Exactly solvable pieces for the SU(6) Heisenberg model on the body-centred cubic lattice

SU(6) spins, each with six colours, sit on the infinite body-centred cubic lattice. Its 3D cell has one site (A), and A(1,0,0) is A shifted by (1,0,0) cells. Each cell's four bonds are equivalent, with J = 1: A–A(1,0,0), A–A(0,1,0), A–A(0,0,1), A–A(1,1,1).
H = Σ J Pᵢⱼ counts each bond once, and Pᵢⱼ swaps two sites' colours. Bound the ground-state energy per site, e.

Decimal bounds are rounded outwards (lower ones down, upper ones up). Gaps and percentages come from the printed numbers.

Let p be the mean of ⟨P⟩ over the bonds. There are 4 bonds per site, so e = 4p. An operator inequality on a small piece, averaged over its symmetry copies, constrains p in any state. Minimizing e under such constraints gives a lower bound. A piece's sites are numbered as listed. The sum C of all swaps within a set equals Σ (column − row) over the boxes of its Young diagram, which has at most six rows, and subsets' diagrams combine by the Littlewood–Richardson rule. Diagrams are given by row lengths, in the order of the C terms.

Single bonds allow −1 ≤ p ≤ 1, so e ≥ −4, with the optimum p = −1.

Stars.
(a) On the eight-arm star {A, A(1,0,0), A(−1,0,0), A(0,1,0), A(0,−1,0), A(0,0,1), A(0,0,−1), A(1,1,1), A(−1,−1,−1)}, P₁₂+P₁₃+P₁₄+P₁₅+P₁₆+P₁₇+P₁₈+P₁₉ = C(1…9) − C(2…9) has minimum −5, at [2³,1³] [2³,1,1] (C = −15, −10), [3,2,1⁴] [3,2,1³] (C = −12, −7) and [4,1⁵] [4,1⁴] (C = −9, −4), and next −4. Its eight bonds give 8p ≥ −5, which the last optimum's −8 violates.
By (a), e = (1/2)(8p) ≥ −5/2, now at p = −5/8.

Complete multipartite pieces gain nothing, as p = −5/8 still satisfies the one inequality kept for these pieces: 4p ≥ −4, from equal weights on the square {A, A(1,1,0), A(1,0,0), A(0,1,0)} (opposite corners first).

Trial states give upper bounds.
A group of n sites, antisymmetrized in n colours, has P = −1 inside. Between groups of n and m sites with s colours in common, ⟨P⟩ = s/(nm).
Colour {A, A(1,0,0), A(0,−1,0), A(1,−1,0), A(0,−1,−1)} with 1,2,3,4,5 and {A(0,0,1), A(−1,−1,0), A(−1,0,1), A(0,−1,1), A(−1,−1,1)} with 1,2,3,4,6, and repeat by (2,−1,0), (1,2,0) and (1,1,2). Then p = (12 × (−1) + 20 × 4/25 + 8 × 1/5)/40 = −9/50, so e ≤ −18/25 = −0.72.
Colour {A, A(−1,0,0), A(0,1,0), A(0,0,−1), A(−1,0,−1), A(0,1,−1)} with 1,2,3,4,5,6, and repeat by (2,1,0), (1,1,2) and (1,−1,0). Then p = (8 × (−1) + 16 × 1/6)/24 = −2/9, so e ≤ −8/9 < −0.8888.
Random colours have e = 2/3, and the second state gains 14/9 on that.

Each row keeps the pieces above it, except in the last column. Gaps run from the exact fractions above to the −8/9 of the second state, relative to that gain.
pieces added | inequalities kept for these pieces (the strongest for each left side) | e ≥ | gap | e ≥ from these and single bonds
single bonds | 2 | −4.0000 | 200% | −4.0000
stars | 1 | −2.5000 | 104% | −2.5000
complete multipartite pieces | 1 | −2.5000 | 104% | −4.0000

So −2.5000 ≤ e ≤ −0.8888.

With unweighted pieces alone, the bound depends on the number of colours as follows:
colours | inequalities that decide | e ≥
2 | 8p ≥ −1 (eight-arm star) | −1/2
3 | 8p ≥ −2 (eight-arm star) | −1
4 | 8p ≥ −3 (eight-arm star) | −3/2
5 | 8p ≥ −4 (eight-arm star) | −2
6 | 8p ≥ −5 (eight-arm star) | −5/2
8 | 8p ≥ −7 (eight-arm star) | −7/2